Moment hierarchy for the spin-1 Heisenberg model on a three-coordinated tetragonal net, J = (−0.3, 1, 0.4)

Spins 1 sit on an infinite three-coordinated tetragonal net. Its 3D cell has eight sites (A1 to A8), and A7(0,0,1) is A7 shifted by (0,0,1) cells. Each cell's twelve bonds form three symmetry classes:
class 1, J₁ = −0.3: A1–A8, A2–A3, A4–A5, A6–A7 (making dimers)
class 2, J₂ = 1: A1–A6, A2–A5, A3–A4, A7–A8 (making dimers)
class 3, J₃ = 0.4: A1–A2, A3–A7(0,0,1), A4–A8(0,1,1), A5–A6(−1,0,0) (making dimers)
H = Σ J Sᵢ·Sⱼ counts each bond once, with ħ = 1. Bound the ground-state energy per site, e.

Bounds and proved ranges are rounded outwards (lower ends down, upper ends up), and a tiny safety margin can shift even round values. Gaps and percentages come from the printed numbers.

Let c₁, c₂, c₃ be the means of ⟨S·S⟩ over each class. Then e = −0.15 c₁ + 0.5 c₂ + 0.2 c₃. Adding angular momenta shows −c₁ ≥ −1 on a bond, c₂ ≥ −2 on a bond and c₂ + c₃ ≥ −3 on a two-arm star (A1, A2, A6). Multiplying by 0.15, 0.3 and 0.2 and summing gives e ≥ −1.3500.

Any state bounds e from above. These repeat a unit along the given cell vectors, perhaps with commuting or disjoint gates on top, so that interval arithmetic can evaluate them on the infinite lattice.
optimized unit | repeated by | e ≤
16 unentangled spins | (1,1,2) (1,0,0) (0,1,0) | −0.85 + 10⁻⁶
16 spins with 24 commuting gates exp(−iθSᶻSᶻ), one a bond, in local axes | (1,1,2) (1,0,0) (0,1,0) | −1.0553
two 8-site clusters | (1,1,2) (1,0,0) (0,1,0) | −1.0873
two 8-site clusters joined by four 3-site and one 2-site gate | (1,1,2) (1,0,0) (0,1,0) | −1.1021

The matrix ⟨P†Q⟩ over any list of operators is positive semidefinite in every state. A ground state averaged over symmetries keeps its energy, so entries can be equated under translations and 8 point operations, and many vanish or coincide by spin symmetries and time reversal. Optimizing over the remaining entries, or moments, is a semidefinite program, whose dual certificate is verified in interval arithmetic. The list is centred on A1, with 1 included, and reach is the sum of an operator's sites' distances from the centre, in bonds. For example, with A1, A8, A6 as sites 0 to 2, the matrix's real part, summed over components, includes
P \ Q | S₀ | S₁ | S₂ | iS₀×S₁ | iS₀×S₂
S₀ | 2 | c₁ | c₂ | −c₁ | −c₂
S₁ | c₁ | 2 | ⟨S₁·S₂⟩ | c₁ | 0
S₂ | c₂ | ⟨S₁·S₂⟩ | 2 | 0 | c₂
iS₀×S₁ | −c₁ | c₁ | 0 | 4 − c₁ − ⟨(S₀·S₁)²⟩ | 2⟨S₁·S₂⟩ − Re⟨(S₀·S₁)(S₀·S₂)⟩
iS₀×S₂ | −c₂ | 0 | c₂ | 2⟨S₁·S₂⟩ − Re⟨(S₀·S₁)(S₀·S₂)⟩ | 4 − c₂ − ⟨(S₀·S₂)²⟩

rung | operators added (how many) | moments | e ≥ | relative gap to −1.1021 | uncertified c₁, c₂, c₃ | seconds
1 | Sᵢ to reach 1 (4) | 6 | −1.7001 | 54% | 2.00, −2.00, −2.00 | <0.1
2 | Sᵢ to reach 5 (51) | 199 | −1.7001 | 54% | 2.00, −2.00, −2.00 | <0.1
3 | Sᵢ·Sⱼ on bonds to reach 5 (18) | 264 | −1.7001 | 54% | 2.00, −2.00, −2.00 | <0.1
4 | Sᵢ×Sⱼ on bonds to reach 5 (18) | 379 | −1.1589 | 5.2% | 0.72, −1.73, −0.94 | 0.1
5 | rank-2 SᵢSⱼ on bonds to reach 5 (18) | 379 | −1.1589 | 5.2% | 0.72, −1.73, −0.94 | 0.1
6 | products of spins two steps apart to reach 2 (24) | 587 | −1.1439 | 3.8% | 0.69, −1.72, −0.90 | 0.3
7 | three-spin products to reach 4 (40) | 1325 | −1.1401 | 3.4% | 0.67, −1.72, −0.89 | 1
8 | Sᵢ to reach 7 (131); Sᵢ·Sⱼ on bonds to reach 7 (33); Sᵢ×Sⱼ on bonds to reach 9 (57); rank-2 SᵢSⱼ on bonds to reach 7 (33); products of spins two steps apart to reach 4 (60); three-spin products to reach 5 (52) | 4366 | −1.1346 | 2.9% | 0.66, −1.72, −0.87 | 22
Rank 2 is the symmetric traceless part of the tensor product, and pairs two steps apart get all three products. Three-spin products live on connected triples, as Sᵢ(Sⱼ·Sₖ) and Sᵢ·(Sⱼ×Sₖ). The levels of a bond require −c₁ ≥ −1, but rungs 1, 2 and 3 have −2.00, −2.00 and −2.00. Rung 4 has −0.72.

Starting from rung 7's −1.1401, each group of operators is either dropped or extended by one shell, and the extensions' gains were used to choose rung 8:
operators | e ≥ if dropped | next reach (how many) | moments | e ≥ if extended
Sᵢ | −1.1550 | 6 (85) | 1870 | −1.1384
Sᵢ·Sⱼ on bonds | −1.1438 | 7 (33) | 1479 | −1.1399
Sᵢ×Sⱼ on bonds | −1.1593 | 7 (33) | 1633 | −1.1381
rank-2 SᵢSⱼ on bonds | −1.1401 | 7 (33) | 1787 | −1.1401
products of spins two steps apart | −1.1465 | 4 (60) | 1679 | −1.1389
three-spin products | −1.1439 | 5 (52) | 1621 | −1.1396
Dropping Sᵢ×Sⱼ on bonds costs most, 0.0192 or 51% of that rung's gap. Of the extensions that were run, that of Sᵢ×Sⱼ on bonds gains most, 0.002 or 5.3% of that rung's gap.

Rung 8 raises the −1.3500 worked out above to −1.1346, with a separate certificate that isn't printed. So −1.1346 ≤ e ≤ −1.1021, which is 0.2521 to 0.2846 below the unentangled state's −0.85. Quantum Monte Carlo on 1728 sites at temperature 1/20 gives an uncertified −1.1170 ± 0.0002, 54% of the way from the lower bound to the upper. Minimizing and maximizing a mean under rung 7 and e ≤ −1.1021 bounds it too.
symmetry-averaged mean | rung 8, uncertified | best trial state | proved range
c₁ | 0.665 | 0.617 | 0.208 to 0.932
c₂ | −1.721 | −1.677 | −1.921 to −1.453
c₃ | −0.872 | −0.857 | −1.307 to −0.339
S·S on A1–A7 (2 steps) | −0.731 | not run | −1.155 to −0.204
S·S on A1–A3 (2 steps) | −0.508 | not run | −0.938 to 0.088
S·S on A1–A4 (3 steps) | 0.508 | not run | −0.110 to 0.901
S·S on A1–A4(1,0,0) (3 steps) | 0.480 | not run | not run
S·S on A1–A3(1,0,0) (4 steps) | −0.489 | not run | not run

At other values of the spin S, rung 7 and a state with commuting gates, its repeating unit and angles chosen afresh for each row, give these bounds, beside the rung's uncertified means, all divided by S²:
S | e/S² ≥ | e/S² ≤ | relative gap | c₁ | c₂ | c₃ | S·S on A1–A7
1/2 | −1.5645 | −1.4999 | 4.3% | 0.37 | −2.86 | −0.40 | −0.42
3/2 | −1.0276 | −0.9779 | 5.1% | 0.80 | −1.42 | −0.98 | −0.86
2 | −0.9778 | −0.9430 | 3.7% | 0.86 | −1.30 | −1.00 | −0.91
5/2 | −0.9498 | −0.9231 | 2.9% | 0.89 | −1.23 | −1.00 | −0.93
3 | −0.9319 | −0.9102 | 2.4% | 0.91 | −1.19 | −1.00 | −0.95